Casimir bounds for Cr₁₂ as a polyhedron of 8 triangles, 3 quadrilaterals and 2 pentagons

All 12 sites are Cr³⁺ (s = 3/2). H = Σ J Sᵢ·Sⱼ over 23 bonds (model values, cm⁻¹):
J = 10 on 1–3, 2–3, 3–4, 9–12, 10–12, 11–12
J = 8 on the path 4–5–…–11, 1–2, 1–4, 2–5, 2–8, 3–12, 4–6, 5–8, 6–11, 7–9, 7–11
Bound E₀, the lowest of its 1.7×10⁷ energies, by splitting H into solvable pieces.

Bounds are rounded outwards (lower ones down, upper ones up). Gaps, the slack and its shares come from the printed numbers.

If H is a sum of pieces, E₀ is at least the sum of their lowest eigenvalues. S(A) sums the spins on the sites A, so S(A)² = Σ s(s+1) + 2Σ Sᵢ·Sⱼ. Two such spins of sizes a and b, coupled to c (written a ⊗ b → c), have S(A)·S(B) = [c(c+1) − a(a+1) − b(b+1)]/2. Images are under the 4 symmetries generated by (2 4)(6 8)(9 11) and (1 10)(2 9)(3 12)(4 11)(5 7).

Minimizing each bond, E₀ ≥ −17×8×(3/2)×(3/2 + 1) − 6×10×(3/2)×(3/2 + 1) = −735. That would need S₂·S(1,3,5,8) = −4×3.75 = −15, below its minimum −10.5.

A star is a site with some of its neighbours. A linear program shares the couplings among stars:
  4 S₂·S(1,3,5,8) ≥ −4×(3/2)×(6 + 1) = −42; likewise S₄·S(1,3,5,6), S₉·S(7,8,10,12) and S₁₁·S(6,7,10,12)
  4 S₃·S(1,2,4,12) ≥ −4×(3/2)×(6 + 1) = −42; likewise S₁₂·S(3,9,10,11)
  4 S₅·S(2,4,6,8) ≥ −4×(3/2)×(6 + 1) = −42; likewise S₇·S(6,8,9,11)
  4 S₆·S(4,5,7,11) ≥ −4×(3/2)×(6 + 1) = −42; likewise S₈·S(2,5,7,9)
  4 S₁·S(2,3,4) ≥ −4×(3/2)×(9/2 + 1) = −33; likewise S₁₀·S(9,11,12)
  2 S₃·S(1,2,4) ≥ −2×(3/2)×(9/2 + 1) = −16.5; likewise S₁₂·S(9,10,11)
Pairs in several pieces get their full J: 2×4 = 8 on 1–2, 2–5, 2–8, 3–12, 5–6; 2×4 + 2 = 10 on 1–3, 2–3 (and pairs equivalent by symmetry). So E₀ ≥ −4×42 − 2×42 − 2×42 − 2×42 − 2×33 − 2×16.5 = −519. No weights do better: ⟨Sᵢ·Sⱼ⟩ = −3 on 1–2, 1–4, 2–3, 3–4, 5–6, 5–8, 6–7, 7–8, 9–10, 9–12, 10–11, 11–12; −2.25 on 1–3, 2–5, 2–8, 3–12, 4–5, 4–6, 6–11, 7–9, 7–11, 8–9, 10–12 obeys all such inequalities at this energy. But it makes S(1,2,3)² = 11.25 + 2×(−2×3 − 2.25) = −5.25, below its minimum 0.75.

Adding triangles:
  4 S₃·S(2,4,12) ≥ −4×(3/2)×(9/2 + 1) = −33; likewise S₁₂·S(3,9,11)
  2 S₁·S(2,4) ≥ −2×(3/2)×(3 + 1) = −12; likewise S₁₀·S(9,11)
  2.5 S(1,2,3)² ≥ 2.5×(1/2)×(3/2) = 1.875; likewise S(1,3,4)², S(9,10,12)² and S(10,11,12)²
  S₂·S(1,3) ≥ −(3/2)×(3 + 1) = −6; likewise S₄·S(1,3), S₉·S(10,12) and S₁₁·S(10,12)
  4 S(2,5,8)² ≥ 4×(1/2)×(3/2) = 3; likewise S(4,5,6)², S(6,7,11)² and S(7,8,9)²
Pairs in several pieces get their full J: 5 + 2 + 1 = 8 on 1–2; 2×5 = 10 on 1–3; 5 + 4 + 1 = 10 on 2–3; 2×4 = 8 on 3–12 (and pairs equivalent by symmetry). Subtract the squares' s(s+1) terms, 78×3.75 = 292.5. So E₀ ≥ −2×33 − 2×12 + 4×1.875 − 4×6 + 4×3 − 292.5 = −387. Bicliques such as S(2,4)·S(1,3,5) gain nothing.

S(A)², S(B)² and S(A)·S(B) commute, so mixed pieces are solvable too, bonded or not:
  5.7 S₂·S(1,3,5,8) + 1.15 S(1,3,5,8)² is least at 3/2 ⊗ 3 → 3/2: 5.7×(−6) + 1.15×12 = −20.4 [4 images]
  4.6 S₅·S(2,4,6,8) + 1.15 S(2,4,6,8)² is least at 3/2 ⊗ 3 → 3/2: 4.6×(−6) + 1.15×12 = −13.8 [2 images]
  −2.3 S(5,6)·S(1,2,3) + 0.55 S(5,6)² + 1.35 S(1,2,3)² is least at 1 ⊗ 1/2 → 3/2: −2.3×0.5 + 0.55×2 + 1.35×0.75 = 0.9625 [4 images]
  −0.4 S₁·S₂ ≥ −0.4×(3/2)×(3/2) = −0.9; likewise S₁·S₄, S₉·S₁₀ and S₁₀·S₁₁
  1.6 S₂·S₃ ≥ −1.6×(3/2)×(3/2 + 1) = −6; likewise S₃·S₄, S₉·S₁₂ and S₁₁·S₁₂
  −2.3 S₂·S₄ ≥ −2.3×(3/2)×(3/2) = −5.175; likewise S₉·S₁₁
  8 S₃·S₁₂ ≥ −8×(3/2)×(3/2 + 1) = −30
  −4.6 S₆·S₈ ≥ −4.6×(3/2)×(3/2) = −10.35
Pairs in several pieces get their full J: 5.7 + 2.7 − 0.4 = 8 on 1–2; 2×2.7 + 2×2.3 = 10 on 1–3; 2×2.3 − 2×2.3 = 0 on 1–5, 3–5; 2.3 − 2.3 = 0 on 1–6, 2–4, 2–6, 3–6; 5.7 + 2.7 + 1.6 = 10 on 2–3; 5.7 + 4.6 − 2.3 = 8 on 2–5; 5.7 + 2.3 = 8 on 2–8; 4.6 + 2.3 + 1.1 = 8 on 5–6; 2×2.3 − 4.6 = 0 on 6–8 (and pairs equivalent by symmetry). Subtract the squares' s(s+1) terms, 48.2×3.75 = 180.75. So E₀ ≥ −4×20.4 − 2×13.8 + 4×0.9625 − 4×0.9 − 4×6 − 2×5.175 − 30 − 10.35 − 180.75 = −364.4.

Any state's mean energy bounds E₀ from above. A collinear state with 2, 4, 7, 10, 12 down frustrates 1–3, 5–6, 5–8, 6–11, 8–9, 10–12 and gives −4×22.5 − 13×18 + 4×18 + 2×22.5 = −207. In a coupled state Sᵢ acts as gᵢS(A) (projection theorem), with g = 1 at first. Joining A to B adds the energy K times the product S(A)·S(B), where K = Σ J gᵢgⱼ over the bonds between them:
  Align S(2,4) to 3: g = 1/2.
  Align S(6,8) to 3: g = 1/2.
  Align S(9,11) to 3: g = 1/2.
  S(9,11) with S₁₀, 3 ⊗ 3/2 → 5/2: product (8.75 − 12 − 3.75)/2 = −3.5, K = 2×8×(1/2) = 8, energy −28; g scales by (12 − 3.5)/8.75 = 34/35 and 1/35.
  S(9,10,11) with S₁₂, 5/2 ⊗ 3/2 → 1: product (2 − 8.75 − 3.75)/2 = −5.25, K = 2×10×(17/35) + 10×(1/35) = 10, energy −52.5; g scales by (8.75 − 5.25)/2 = 7/4 and −3/4.
  S₇ with S(9,10,11,12), 3/2 ⊗ 1 → 3/2: product (3.75 − 3.75 − 2)/2 = −1, K = 2×8×(17/20) = 13.6, energy −13.6; g scales by (3.75 − 1)/3.75 = 11/15 and 4/15.
  S₁ with S₃, 3/2 ⊗ 3/2 → 2: product (6 − 3.75 − 3.75)/2 = −0.75, K = 10, energy −7.5; g scales by 1/2 and 1/2.
  S(6,8) with S(7,9,10,11,12), 3 ⊗ 3/2 → 3/2: product (3.75 − 12 − 3.75)/2 = −6, K = 2×8×(1/2)×(11/15) + 2×8×(17/75)×(1/2) = 7.68, energy −46.08; g scales by (12 − 6)/3.75 = 8/5 and −3/5.
  S(1,3) with S(2,4), 2 ⊗ 3 → 1: product (2 − 6 − 12)/2 = −8, K = 2×8×(1/2)×(1/2) + 2×10×(1/2)×(1/2) = 9, energy −72; g scales by (6 − 8)/2 = −1 and 2.
  S₅ with S(6…12), 3/2 ⊗ 3/2 → 1: product (2 − 3.75 − 3.75)/2 = −2.75, K = 2×8×(4/5) = 12.8, energy −35.2; g scales by 1/2 and 1/2.
  S(1,2,3,4) with S(5…12), 1 ⊗ 1 → 0: product (0 − 2 − 2)/2 = −2, K = 2×8×(1/2) + 2×8×(2/5) + 8×(−1/2)×(3/50) = 14.16, energy −28.32.
So E₀ ≤ −28 − 52.5 − 13.6 − 7.5 − 46.08 − 72 − 35.2 − 28.32 = −283.2, with S = 0.

method | certified E₀ | relative gap to −307.32
23 bonds | ≥ −735.00 | 139%
+ 118 stars | ≥ −519.00 | 69%
+ 8 triangles | ≥ −387.00 | 26%
+ 9 bicliques | ≥ −387.00 | 26%
22 pieces as above | ≥ −364.40 | 19%
best mixed pieces found on pairs, ≤ 6 connected sites, stars or bicliques (0.4 s) | ≥ −339.78 | 11%
SDP, ⟨O†O⟩ ≥ 0 for O linear in the spins (24 moments, <0.1 s) | ≥ −406.73 | 32%
SDP, O quadratic (651 moments, 0.8 s) | ≥ −317.48 | 3.3%
collinear | ≤ −207.00 | 33%
coupled | ≤ −283.20 | 7.8%
matrix-product state (80 multiplets kept, S = 1, 4 s) | ≤ −307.32 | 0

Uncertified ⟨Sᵢ·Sⱼ⟩, averaged over images, in the matrix-product state (coupled state in brackets): −2.57 (−1.88) on 1–2, 1.31 (−0.45) on 1–3, −2.39 (−2.28) on 2–3, −1.33 (−0.93) on 2–5, −1.01 (−0.74) on 2–8, −2.62 (0.06) on 3–12, −1.86 (−2.20) on 5–6. The last split's slack, −307.32 + 364.4 = 57.08, divides among its pieces by how far their means in that state (from unrounded correlations) exceed their minima:
piece | mean | minimum | share with images
−2.3 S(5,6)·S(1,2,3) + 0.55 S(5,6)² + 1.35 S(1,2,3)² | 4.66 | 0.9625 | 26%
8 S₃·S₁₂ | −20.9 | −30 | 16%
1.6 S₂·S₃ | −3.83 | −6 | 15%
5.7 S₂·S(1,3,5,8) + 1.15 S(1,3,5,8)² | −18.24 | −20.4 | 15%
−0.4 S₁·S₂ | 1.0 | −0.9 | 13%
4.6 S₅·S(2,4,6,8) + 1.15 S(2,4,6,8)² | −10.1 | −13.8 | 13%
−4.6 S₆·S₈ | −9.78 | −10.35 | 1%
−2.3 S₂·S₄ | −5.04 | −5.175 | <0.5%
Rounding makes the shares total 99%.